Is there a gap in a qubit chain with the move 001 ↔ 010?

Each site of an infinite chain has the states |0⟩, |1⟩, and H = Σhᵢ, where hᵢ acts on 3 consecutive sites as P₁ + P₂, with orthogonal projectors on
P₁: 3|001⟩ − 2|010⟩
P₂: the span of |000⟩, |101⟩
Bound Δ, the infimum of the positive spectrum over all finite defects and domain walls between zero-energy states.

All bounds are rounded outwards (lower ones down, upper ones up). The percentage width comes from the printed bounds, as does the percentage after “at least”, which is rounded down.

The moves conserve the count N(1). Up to period 3, the repeating pattern on which no term acts is 1.

Upper bounds. H maps a finite defect in such patterns only to other shapes and positions of it, and any positive level among these is at least Δ. A search of hundreds of defects for low levels gave these examples:
- …111 01100 111… and …111 011010 111… form a closed class, which stays in place. On it 13H = [[22,−6], [−6,43]]. Here the lowest level is (65 − 3√65)/26 ≤ 1.570.
- …111 0 111… cannot move. On it H = 1.
- …111 00 111… and …111 010 111… form a closed class, which stays in place. On it 13H = [[9,−6], [−6,30]]. Here the lowest level is (39 − 3√65)/26 ≤ 0.569740.

On 4 sites, h₁+h₂ splits the strings on which it acts into connected classes:
0000: 2
0001 0010 0100: [[22,−6,0], [−6,13,−6], [0,−6,4]]/13, characteristic polynomial (x − 1)(169x² − 338x + 16), eigenvalues (13 − 3√17)/13, 1, (13 + 3√17)/13
0011 0101 (and 1 more with this spectrum): [[9,−6], [−6,17]]/13, characteristic polynomial 13x² − 26x + 9, eigenvalues (13 − 2√13)/13, (13 + 2√13)/13
1000 (and 2 more with this spectrum): 1

On 5 sites, h₁+h₂+h₃ has these classes:
00000: 3
00001 00010 00100 01000: [[35,−6,0,0], [−6,26,−6,0], [0,−6,13,−6], [0,0,−6,17]]/13, characteristic polynomial (x − 2)(169x³ − 845x² + 1163x − 415), eigenvalues 0.557, 1.49, 2, 2.95
00011 00101 00110 01001 01010: [[22,−6,0,0,0], [−6,26,0,−6,0], [0,0,9,0,−6], [0,−6,0,13,−6], [0,0,−6,−6,21]]/13, eigenvalues 0.403, 0.748, 1.43, 1.96, …
00111 01011 (and 1 more with this spectrum): [[9,−6], [−6,17]]/13, characteristic polynomial 13x² − 26x + 9, eigenvalues (13 − 2√13)/13, (13 + 2√13)/13
01101 (and 5 more with this spectrum): 1
10000: 2
10001 10010 10100: [[22,−6,0], [−6,13,−6], [0,−6,17]]/13, eigenvalues 7/13, 19/13, 2
10011 10101: [[9,−6], [−6,30]]/13, characteristic polynomial 13x² − 39x + 18, eigenvalues (39 − 3√65)/26, (39 + 3√65)/26

A short certificate, checked exactly, is M = 0.25{h₁,h₂} + 0.42{h₂,h₃} + 0.33{h₃,h₄} + 0.4{h₁,h₃} + 0.6{h₂,h₄} + {h₁,h₄} + ΣᵢΣ_P aᵢ(P) Pᵢ ≥ 0, where h = ΣP:
projector | a₁, a₂, a₃, a₄ | 1 − Σa
P₁ | 0.1, 0.15, 0.14, 0.13 | 0.48
P₂ | 0.01, 0.24, 0.26, 0.01 | 0.48
The anticommutators have total weight 1 at each distance up to 3, as in H², and farther terms commute and have products ≥ 0. So the translates of M add up to at most H² − 0.48H, and Δ ≥ 0.48.

Lower bounds. Let εₘ be the least nonzero level of m consecutive terms with open ends. Terms more than 2 apart commute, so their products are ≥ 0, and ‖h‖ ≤ 1. Squaring the block and adding its translates, as Knabe did, then gives Δ ≥ (mεₘ − 2²)/(m − 2). More flexibly, a semidefinite program makes Σᵢⱼhᵢhⱼ/(m − |i − j|) − γΣhᵢ/m + Y⊗1 − 1⊗Y ≥ 0 on the block, where Y acts on the excited states of m − 1 terms, within each class of strings that they connect. Over all translates Y cancels and only distant products are missing, so H² ≥ γH and Δ ≥ γ.
m | largest matrix | εₘ ≥ | in the class of | Knabe | unknowns in Y | γ | seconds
3 | 5 | 0.4031 | 00011 | none | 16 | 0.242 | 0.07
4 | 9 | 0.4262 | 000011 | none | 48 | 0.569739 | 0.1
5 | 14 | 0.4452 | 0011100 | none | – | not run | 0.04
6 | 28 | 0.4452 | 00111100 | none | – | not run | 0.06
7 | 48 | 0.4452 | 001111100 | none | – | not run | 0.1
8 | 90 | 0.4452 | 0011111100 | none | – | not run | 0.2
9 | 165 | 0.4452 | 00111111100 | 0.000971 | – | not run | 0.4

What mattered at m = 4. Each version of that inequality is limited by a worst block state (uncertified), whose products at distance 0, 1, … add up to about the best γ, in units of its energy. With Y = 0 it has 51, 45, 3, 1% of its energy on successive terms, whereas Y forces equal shares.
version | % of its energy in the leading parts of h | products by distance | γ
Y = 0 | P₁: 53, P₂: 47 | 1.000, −0.667, −0.103, 0.012 | 0.241
no products beyond distance 2 | P₂: 50, P₁: 50 | 1.000, −0.342, −0.406 | 0.252
full | P₁: 77, P₂: 23 | 1.000, −0.662, 0.231, ≈0 | 0.569739

So 0.569739 ≤ Δ ≤ 0.569740, a width of under 0.001% of the upper bound. The level ε₉ ≤ 0.4453, with 30, 30, ≈0, ≈0, ≈0, ≈0, ≈0, 20, 20% of its energy on successive terms (averaged over its degenerate states), lies at least 21% below Δ: the ends put it inside the bulk gap.